Slicing a planar region

(a) A particle is confined by hard walls to |x| < 1 and |y| < w/2, where w = 1/4 + x/4. Enclose the lowest eigenvalue E₀ of −∇².
(b) As in (a), with w = 1/3 + x/3.
(c) As in (a), with w = 1/2 + x/2.

Bounds are rounded outwards (lower ones down, upper ones up), and the constants 5.78 and 49/5 are rounded down. Gaps and percentages come from the rounded numbers as printed.

(a) As
  1/2 − w = 1/4 − x/4 = (1/4)(1 − x) ≥ 0
the region fits in a rectangle, and E₀ ≥ π²(1/4 + 4) = 17π²/4 > 41.9. The region's area is 1/2, so by Faber–Krahn, with the unit disc's level above 5.78, E₀ ≥ 5.78π/(1/2) = 289π/25 > 36.3.

Each vertical slice costs at least π²/w², and π² > 49/5. So for any f(x) > 0, E₀ ≥ inf U with U = 49/(5w²) − f″/f.

f = (1 − x²)e^(3x) has −f″/f = −(−7 + 12x + 9x²)/((1 + x)(x − 1)), and
  (1 − x)(1 + x)²(U − 327/5) = 422/5 − 1086x/5 + 432x²/5 + 372x³/5 = (x − 2/3)²(283/2 + 372x/5) + (441/10)(x − 44/63)² ≥ 0
so E₀ ≥ 327/5 = 65.4.

f = (1 − x)(1 + x)⁶ has −f″/f = −6(7x − 3)/((1 + x)²(x − 1)), and
  (1 − x)(1 + x)²(U − 336/5) = 358/5 − 182x + 336x²/5 + 336x³/5 = (x − 2/3)²(1127/10 + 336x/5) + (441/10)(x − 44/63)² ≥ 0
so E₀ ≥ 336/5 = 67.2.

The state g(x)√(2/w) cos(πy/w) has the energy ∫[g′² + π²g²/w² + (π²/12 + 1/4)g²w′²/w²] and the squared norm ∫g², if g(±1) = 0. For g = 4(1 + x)⁵(1 − x)w = 1 + 5x + 9x² + 5x³ − 5x⁴ − 9x⁵ − 5x⁶ − x⁷,
  ∫g′² = 50 + 316 − 378 − 600 + 670 + 3060/11 + 98/13 = 49152/143
  ∫g²/w² = 32 + 832/3 + 96 − 384 + 160/3 + 832/11 + 32/13 = 65536/429
  ∫g²w′²/w² = 2 + 52/3 + 6 − 24 + 10/3 + 52/11 + 2/13 = 4096/429
  ∫g² = 2 + 86/3 + 242/5 − 330/7 − 110/3 + 22 + 86/13 + 2/15 = 32768/1365
so E₀ ≤ [49152/143 + 1024/429 + π²(65536/429 + 1024/1287)]/(32768/1365) < 77.6.

So 67.2 ≤ E₀ ≤ 77.6, a gap of 14% of E₀ itself. Numerically (uncertified) E₀ ≈ 75.51. On the same scale the lower bounds 41.9, 36.3, 65.4 and 67.2 miss it by 45%, 52%, 13% and 11%, and the upper by 2.8%.

(b) As
  2/3 − w = 1/3 − x/3 = (1/3)(1 − x) ≥ 0
the region fits in a rectangle, and E₀ ≥ π²(1/4 + 9/4) = 5π²/2 > 24.6. The region's area is 2/3, so by Faber–Krahn, with the unit disc's level above 5.78, E₀ ≥ 5.78π/(2/3) = 867π/100 > 27.2.

f = (1 − x²)e^(2x) has −f″/f = −2(−1 + 4x + 2x²)/((1 + x)(x − 1)), and
  (1 − x)(1 + x)²(U − 204/5) = 227/5 − 123x + 264x²/5 + 224x³/5 = (x − 5/8)²(1783/35 + 224x/5) + (405/7)(x − 239/360)² ≥ 0
so E₀ ≥ 204/5 = 40.8.

f = (1 − x)(1 + x)⁴ has −f″/f = −4(5x − 1)/((1 + x)²(x − 1)), and
  (1 − x)(1 + x)²(U − 125/3) = 638/15 − 1648x/15 + 125x²/3 + 125x³/3 = (x − 2/3)²(839/9 + 125x/3) + 4(x − 23/45)² + 38/675 ≥ 0
so E₀ ≥ 125/3 > 41.6.

For g = 3(1 + x)⁴(1 − x)w = 1 + 4x + 5x² − 5x⁴ − 4x⁵ − x⁶,
  ∫g′² = 32 + 200/3 − 224 + 80 + 1280/9 + 72/11 = 10240/99
  ∫g²/w² = 18 + 78 − 252/5 − 36 + 26 + 18/11 = 2048/55
  ∫g²w′²/w² = 2 + 26/3 − 28/5 − 4 + 26/9 + 2/11 = 2048/495
  ∫g² = 2 + 52/3 + 6 − 24 + 10/3 + 52/11 + 2/13 = 4096/429
so E₀ ≤ [10240/99 + 512/495 + π²(2048/55 + 512/1485)]/(4096/429) < 49.8.

So 41.6 ≤ E₀ ≤ 49.8, a gap of 17% of E₀ itself. Numerically (uncertified) E₀ ≈ 48.34. On the same scale the lower bounds 24.6, 27.2, 40.8 and 41.6 miss it by 49%, 44%, 16% and 14%, and the upper by 3.0%.

(c) As
  1 − w = 1/2 − x/2 = (1/2)(1 − x) ≥ 0
the region fits in a rectangle, and E₀ ≥ π²(1/4 + 1) = 5π²/4 > 12.3. The region's area is 1, so by Faber–Krahn, with the unit disc's level above 5.78, E₀ ≥ 5.78π = 289π/50 > 18.1.

f = (1 − x²)e^(2x) has −f″/f = −2(−1 + 4x + 2x²)/((1 + x)(x − 1)), and
  (1 − x)(1 + x)²(U − 64/3) = 238/15 − 818x/15 + 100x²/3 + 76x³/3 = (x − 1/2)²(1397/30 + 76x/3) + (121/10)(x − 13/22)² ≥ 0
so E₀ ≥ 64/3 > 21.3.

f = (1 − x)(1 + x)⁴ has −f″/f = −4(5x − 1)/((1 + x)²(x − 1)), and
  (1 − x)(1 + x)²(U − 68/3) = 188/15 − 628x/15 + 68x²/3 + 68x³/3 = (x − 1/2)²(997/30 + 68x/3) + (121/10)(x − 13/22)² ≥ 0
so E₀ ≥ 68/3 > 22.6.

For g = 2(1 + x)³(1 − x)w = 1 + 3x + 2x² − 2x³ − 3x⁴ − x⁵,
  ∫g′² = 18 − 40/3 − 36 + 408/7 + 50/9 = 2048/63
  ∫g²/w² = 8 + 32/3 − 16 + 32/7 + 8/9 = 512/63
  ∫g²w′²/w² = 2 + 8/3 − 4 + 8/7 + 2/9 = 128/63
  ∫g² = 2 + 26/3 − 28/5 − 4 + 26/9 + 2/11 = 2048/495
so E₀ ≤ [2048/63 + 32/63 + π²(512/63 + 32/189)]/(2048/495) < 27.8.

So 22.6 ≤ E₀ ≤ 27.8, a gap of 19% of E₀ itself. Numerically (uncertified) E₀ ≈ 26.91. On the same scale the lower bounds 12.3, 18.1, 21.3 and 22.6 miss it by 54%, 33%, 21% and 16%, and the upper by 3.3%.